Handy–Bessis bounds for the well x⁶ + x⁴ + x²

A particle on the whole line has H = p² + V, with V = x⁶ + x⁴ + x² and ħ = 2m = 1. Bound the lowest level, E₀.

Bounds, including derived ones, are rounded outwards (lower ones down, upper ones up). Widths come from the printed numbers.

The lowest state has no node, so μₜ = ∫xᵗψ dx are the moments of a positive measure. For a test function h, (H − E)h = R with
  R = −h″ + (x⁶ + x⁴ + x² − E)h.
At E = E₀, ∫Rψ dx = 0. Taking h = xᵗ for even t gives
  μₜ₊₆ + μₜ₊₄ + μₜ₊₂ − Eμₜ − t(t − 1)μₜ₋₂ = 0
With μ₀ = 1, in terms of E, μ₂ and μ₄,
  μ₆ = E − μ₂ − μ₄
  μ₈ = 2 − E + μ₂ + Eμ₂
  μ₁₀ = −2 + 12μ₂ − Eμ₂ + μ₄ + Eμ₄
  μ₁₂ = E + E² − 13μ₂ − Eμ₂ + 29μ₄ − 2Eμ₄
  μ₁₄ = 2 + 57E − 2E² − 55μ₂ + 3Eμ₂ + E²μ₂ − 86μ₄ + Eμ₄

Their Hankel matrix must be positive. For instance,
  μ₂μ₆ − μ₄² = Eμ₂ − μ₂² − μ₂μ₄ − μ₄² ≥ 0
  μ₄μ₈ − μ₆² = −E² + 2Eμ₂ + 2μ₄ + Eμ₄ − μ₂² − μ₂μ₄ + Eμ₂μ₄ − μ₄² ≥ 0
Where that fails, some h has R > 0, which the integral above forbids at E₀. At E = 1.4,
  h = x⁴ − 4.5x² + 6.3
  h″ = 12x² − 9
  R = x¹⁰ − 3.5x⁸ + 2.8x⁶ + 0.4x⁴ + 0.6x² + 0.18
R is positive, with minimum 0.18 at x = 0. As h > 0 too, the local energy E + R/h exceeds E, and E₀ > 1.4 (Barta).
At E = 1.73,
  h = x⁶ − 10x⁴ + 35x² − 40.7
  h″ = 30x⁴ − 120x² + 70
  R = x¹² − 9x¹⁰ + 26x⁸ − 17.43x⁶ − 18.4x⁴ + 18.75x² + 0.411
R is positive, with minimum 0.41 at x = 0. Here h changes sign at x ≈ ±1.59. Kept only where h < 0, so that hR < 0, the test function is a trial state of energy below E, so E₀ < 1.73.
The table has the best bounds found as more moments are used, each with an exactly checked h. Diagonalization guides the search for E. The interval's width is relative to the first excitation energy, E₁ − E₀ ≈ 4.04.

moments up to | largest parity block | E₀ | width | seconds
x⁶ | 2 | ≥ −0.1 | — | 0.02
x⁸ | 3 | ≥ −0.1 | — | 0.02
x¹⁰ | 3 | ≥ 1.46 | — | 0.03
x¹² | 4 | [1.46, 1.70] | 0.059 | 0.03
x¹⁴ | 4 | [1.52, 1.648] | 0.032 | 0.03
x¹⁶ | 5 | [1.605, 1.648] | 0.011 | 0.04
x²⁰ | 6 | [1.606, 1.6177] | 0.0029 | 0.04
x²⁴ | 7 | [1.61458, 1.61528] | 1.7×10⁻⁴ | 0.06
x²⁸ | 8 | [1.614878, 1.61499] | 2.8×10⁻⁵ | 0.06
x³² | 9 | [1.614878, 1.6148985] | 5.1×10⁻⁶ | 0.08
x⁴⁰ | 11 | [1.61489405, 1.61489426] | 5.2×10⁻⁸ | 0.1

Any positive factor may multiply both the measure and the test function, which changes the recursion. With moments up to x¹², and factors scaled to the diagonalized state's size:

factor | E₀ | width
exp(−0.4x²) | [1.579, 1.84] | 0.065
exp(−x²) | [1.51, 1.67] | 0.040
exp(−3x²) | [−1.3, 2.3] | 0.89
exp(−0.3x⁴) | ≤ 4.2 | —
exp(−0.8x⁴) | ≤ 2.05 | —
exp(−2x⁴) | ≤ 2.5 | —

With the factor exp(−x²),
  R = −h″ + 4xh′ + (x⁶ + x⁴ − 3x² + 2 − E)h
  μₜ₊₆ + μₜ₊₄ − 3μₜ₊₂ + [2(2t + 1) − E]μₜ − t(t − 1)μₜ₋₂ = 0
At E = 1.608,
  h = x⁸ − 3.3x⁶ − 6x⁴ + 10.7x² + 55.3
  h′ = 8x⁷ − 19.8x⁵ − 24x³ + 21.4x
  h″ = 56x⁶ − 99x⁴ − 72x² + 21.4
  R = x¹⁴ − 2.3x¹² − 12.3x¹⁰ + 46.992x⁸ − 52.4936x⁶ + 23.848x⁴ − 4.1056x² + 0.2776
R is positive, with minimum 0.044 at x ≈ ±0.376. Also h > 0, so E₀ > 1.608.
At E = 1.7,
  h = x⁴ − x² − 5.6
  h′ = 4x³ − 2x
  h″ = 12x² − 2
  R = x¹⁰ − 9.6x⁶ + 13.7x⁴ − 3.5x² + 0.32
R is positive, with minimum 0.071 at x ≈ ±0.390. Here h changes sign at x ≈ ±1.71, so E₀ < 1.7.

moments up to | E₀ with this factor | width | seconds
x⁶ | ≥ 0.7 | — | 0.02
x⁸ | [1.32, 2.6] | 0.32 | 0.03
x¹⁰ | [1.32, 1.69] | 0.092 | 0.03
x¹² | [1.51, 1.67] | 0.040 | 0.04
x¹⁴ | [1.609, 1.67] | 0.015 | 0.03
x¹⁶ | [1.609, 1.623] | 0.0035 | 0.04
x²⁰ | [1.61441, 1.6157] | 3.2×10⁻⁴ | 0.04
x²⁴ | [1.61475, 1.614918] | 4.2×10⁻⁵ | 0.06
x²⁸ | [1.6148921, 1.614912] | 4.9×10⁻⁶ | 0.06
x³² | [1.6148924, 1.61489450] | 5.2×10⁻⁷ | 0.08
x⁴⁰ | [1.61489407, 1.61489409] | 5.0×10⁻⁹ | 0.1

Perturbation theory about the oscillator 4x², whose lowest state is exp(−x²), multiplies that state by 1 + h₁ + h₂ + …, with
  h₁ = (63x² − 54x⁴ − 16x⁶)/384
  h₂ = (122715x² + 88425x⁴ + 20700x⁶ + 23940x⁸ + 10944x¹⁰ + 1280x¹²)/1474560
Its partial sums, of the terms as rounded, compare with the best bounds on E₀ as follows.

order | energy term | sum | (sum − nearer bound)/(E₁ − E₀)
0 and 1 | 107/64 ≈ 1.6719 | 1.6719 | 0.014
2 | −2727/16384 ≈ −0.1664 | 1.5055 | −0.027
3 | ≈ 0.5774 | 2.0829 | 0.12
4 | ≈ −3.6565 | −1.5736 | −0.79
5 | ≈ 35.3547 | 33.7811 | 8.0
6 | ≈ −486.6571 | −452.8760 | −110

Let E* be the lowest level for odd states. With test functions x exp(−x²) h,
  R = −h″ + (4x − 2x⁻¹)h′ + (x⁶ + x⁴ − 3x² + 6 − E)h
  μₜ₊₆ + μₜ₊₄ − 3μₜ₊₂ + [2(2t + 3) − E]μₜ − t(t + 1)μₜ₋₂ = 0
  μ₆ = −6 + E + 3μ₂ − μ₄
  μ₈ = 12 − E − 17μ₂ + Eμ₂ + 4μ₄
  μ₁₀ = −30 + 4E + 46μ₂ − Eμ₂ − 29μ₄ + Eμ₄
At E = 5.4,
  h = x⁶ − 7x⁴ + 4x² + 41
  h′ = 6x⁵ − 28x³ + 8x
  h″ = 30x⁴ − 84x² + 8
  R = x¹² − 6x¹⁰ − 6x⁸ + 90.6x⁶ − 129.2x⁴ + 51.4x² + 0.6
R is positive, with minimum 0.60 at x = 0. Also h > 0, so E* > 5.4.
At E = 5.85,
  h = x⁸ − 40x⁶ + 700x⁴ − 200x² − 3800
  h′ = 8x⁷ − 240x⁵ + 2800x³ − 400x
  h″ = 56x⁶ − 1200x⁴ + 8400x² − 400
  R = x¹⁴ − 39x¹² + 657x¹⁰ + 652.15x⁸ − 7138x⁶ + 9785x⁴ − 4230x² + 630
R is positive, with minimum 52 at x ≈ ±1.20. Here h changes sign at x ≈ ±1.64, so E* < 5.85.
Moments up to x⁴⁰ put E* in [5.65643704, 5.65643714], and E* − E₀ in [4.04154295, 4.04154307].